Moment hierarchy for the mixed-field Ising antiferromagnet on the plaquette square lattice, J = (1, 0.3), g = 2, h = 1.2

Spins 1/2 with Pauli matrices X, Y, Z sit on the infinite plaquette square lattice. Its 2D cell has four sites (A1 to A4), and A2(0,−1) is A2 shifted by (0,−1) cells. Each cell's eight bonds form two symmetry classes:
class 1, J₁ = 1: A1–A2, A1–A4, A2–A3, A3–A4 (making squares)
class 2, J₂ = 0.3: A1–A2(0,−1), A1–A4(−1,0), A2–A3(−1,0), A3–A4(0,1) (making squares)
H = Σ J ZᵢZⱼ − h Σ Xᵢ − g Σ Zᵢ counts each bond once, with g = 2 and h = 1.2. Bound the ground-state energy per site, e.

Bounds and proved ranges are rounded outwards (lower ends down, upper ends up). Gaps and percentages come from the printed numbers.

Let z₁, z₂ be the means of ⟨ZZ⟩ over each class, x that of ⟨X⟩ over the sites and m that of ⟨Z⟩ over the sites. Then e = z₁ + 0.3 z₂ − 1.2 x − 2m. Squares give a first bound. Products are symmetrized, so that anticommuting strings cancel, and a string outside H is bounded by ±1.
Call A1 site 0 and A2, A4, A2(0,−1), A4(−1,0) sites 1 to 4, with T₁ = Z₀Z₁+Z₀Z₂, T₂ = Z₀Z₃+Z₀Z₄, T₃ = X₀ and T₄ = Z₀. For V = −1.53 − 0.42 T₁ − 0.12 T₂ + T₃ + 0.98 T₄,
  0 ≤ V² = 2.3409 + 1.2852 T₁ + 0.3672 T₂ − 3.06 T₃ − 2.9988 T₄ + 0.1764 T₁² + 0.1008 T₁T₂ − 0.84 T₁T₃ − 0.8232 T₁T₄ + 0.0144 T₂² − 0.24 T₂T₃ − 0.2352 T₂T₄ + T₃² + 1.96 T₃T₄ + 0.9604 T₄².
On average T₁ = 2z₁, T₂ = 2z₂, T₃ = x, T₄ = m, T₁² ≤ 4, T₁T₂ ≤ 4, T₁T₃ = 0, T₁T₄ = 2m, T₂² ≤ 4, T₂T₃ = 0, T₂T₄ = 2m, T₃² = 1, T₃T₄ = 0 and T₄² = 1, so 2.5704 z₁ + 0.7344 z₂ − 3.06 x − 5.1156 m ≥ −5.4677.
Multiplying by 0.391 gives e ≥ −2.13788 + R, with the remainder R = −0.00503 z₁ + 0.01285 z₂ − 0.00354 x + 0.0002 m (rounded away from zero). Since z₁ ≤ 1, z₂ ≥ −1, x ≤ 1 and m ≥ −1, R ≥ −0.02162. So e ≥ −2.1595.

Any state bounds e from above. These repeat a unit along the given cell vectors, perhaps with commuting or disjoint gates on top, so that interval arithmetic can evaluate them on the infinite lattice.
optimized unit | repeated by | e ≤
four unentangled spins | (1,0) (0,1) | −1.7863
four spins with 8 commuting gates exp(−iθSᶻSᶻ), one a bond, in local axes | (1,0) (0,1) | −1.8149
one 16-site cluster | (2,0) (1,−2) | −1.8238
one 16-site cluster joined by three 4-site gates | (2,0) (1,−2) | −1.8280

The matrix ⟨P†Q⟩ over any list of operators is positive semidefinite in every state. A ground state averaged over symmetries keeps its energy, so entries can be equated under translations and 8 point operations, and many vanish or coincide by spin symmetries and time reversal. Optimizing over the remaining entries, or moments, is a semidefinite program, whose dual certificate is verified in interval arithmetic. The list is centred on A1, with 1 included, and reach is the sum of an operator's sites' distances from the centre, in bonds. For example, with A1, A2, A2(0,−1), A4 as sites 0 to 3, the matrix's real part includes
P \ Q | Z₀ | Z₁ | Z₂ | Z₃ | iY₀
Z₀ | 1 | z₁ | z₂ | z₁ | x
Z₁ | z₁ | 1 | ⟨Z₁Z₂⟩ | ⟨Z₁Z₃⟩ | 0
Z₂ | z₂ | ⟨Z₁Z₂⟩ | 1 | ⟨Z₂Z₃⟩ | 0
Z₃ | z₁ | ⟨Z₁Z₃⟩ | ⟨Z₂Z₃⟩ | 1 | 0
iY₀ | x | 0 | 0 | 0 | 1

rung | operators added (how many) | moments | e ≥ | relative gap to −1.8280 | uncertified z₁, z₂, x, m | seconds
1 | X, Y, Z to reach 1 (15); H's own bond strings to reach 1 (4) | 37 | −1.8909 | 3.4% | −0.28, −0.23, 0.75, 0.32 | <0.1
2 | X, Y, Z to reach 2 (39) | 105 | −1.8634 | 1.9% | −0.25, −0.19, 0.74, 0.33 | <0.1
3 | other Pauli strings on bonds to reach 1 (32) | 263 | −1.8454 | 0.95% | −0.19, −0.11, 0.77, 0.35 | 0.1
4 | products of spins two steps apart to reach 2 (126) | 1326 | −1.8412 | 0.72% | −0.17, −0.08, 0.78, 0.36 | 2
5 | X, Y, Z to reach 4 (123); H's own bond strings to reach 3 (16); three-spin products to reach 2 (162) | 6853 | −1.8347 | 0.37% | −0.14, −0.04, 0.79, 0.37 | 82
Three-spin products live on connected triples.

Starting from rung 4's −1.8412, each group of operators is either dropped or extended by one shell, and the extensions' gains were used to choose rung 5:
operators | e ≥ if dropped | next reach (how many) | moments | e ≥ if extended
X, Y, Z | −1.8425 | 3 (75) | 2041 | −1.8370
H's own bond strings | −1.8413 | 3 (16) | 1562 | −1.8410
other Pauli strings on bonds | −1.8432 | not run | – | –
products of spins two steps apart | −1.8454 | not run | – | –
three-spin products | absent | 2 (162) | 1396 | −1.8406
Dropping products of spins two steps apart costs most, 0.0042 or 32% of that rung's gap. Of the extensions that were run, that of X, Y, Z gains most, 0.0042 or 32% of that rung's gap.

Rung 5 raises the −2.1595 worked out above to −1.8347, with a separate certificate that isn't printed. So −1.8347 ≤ e ≤ −1.8280, which is 0.0417 to 0.0484 below the unentangled state's −1.7863. Diagonalizing 16 sites with periods (2,0) (0,2) gives an uncertified −1.8376, which the lower bound rules out for the infinite lattice. Minimizing and maximizing a mean under rung 4 and e ≤ −1.8280 bounds it too.
symmetry-averaged mean | rung 5, uncertified | best trial state | proved range
z₁ | −0.139 | −0.095 | −0.366 to 0.022
z₂ | −0.035 | 0.035 | −0.315 to 0.125
x | 0.785 | 0.804 | not run
m | 0.371 | 0.390 | 0.262 to 0.457
ZZ on A1–A3 (2 steps) | 0.356 | not run | 0.227 to 0.514
ZZ on A1–A3(−1,0) (2 steps) | 0.287 | not run | 0.169 to 0.478
ZZ on A1–A2(1,0) (3 steps) | 0.014 | not run | −0.302 to 0.188
ZZ on A1–A2(1,−1) (3 steps) | 0.027 | not run | not run
ZZ on A1–A1(1,1) (4 steps) | 0.249 | not run | not run

At other values of h, rung 4 and a state with commuting gates, its repeating unit and angles chosen afresh for each row, give these bounds, beside the rung's uncertified means:
h | e ≥ | e ≤ | relative gap | z₁ | z₂ | x | m | ZZ on A1–A3
0.45 | −1.3898 | −1.3882 | 0.12% | −0.77 | −0.77 | 0.38 | 0.11 | 0.80
0.7 | −1.5053 | −1.4983 | 0.47% | −0.55 | −0.53 | 0.54 | 0.21 | 0.63
0.95 | −1.6583 | −1.6413 | 1.0% | −0.33 | −0.28 | 0.68 | 0.30 | 0.48
1.45 | −2.0424 | −2.0209 | 1.1% | −0.09 | 0.01 | 0.83 | 0.38 | 0.31
1.7 | −2.2533 | −2.2382 | 0.67% | −0.06 | 0.05 | 0.86 | 0.38 | 0.26
2.2 | −2.6914 | −2.6828 | 0.32% | −0.03 | 0.06 | 0.89 | 0.36 | 0.21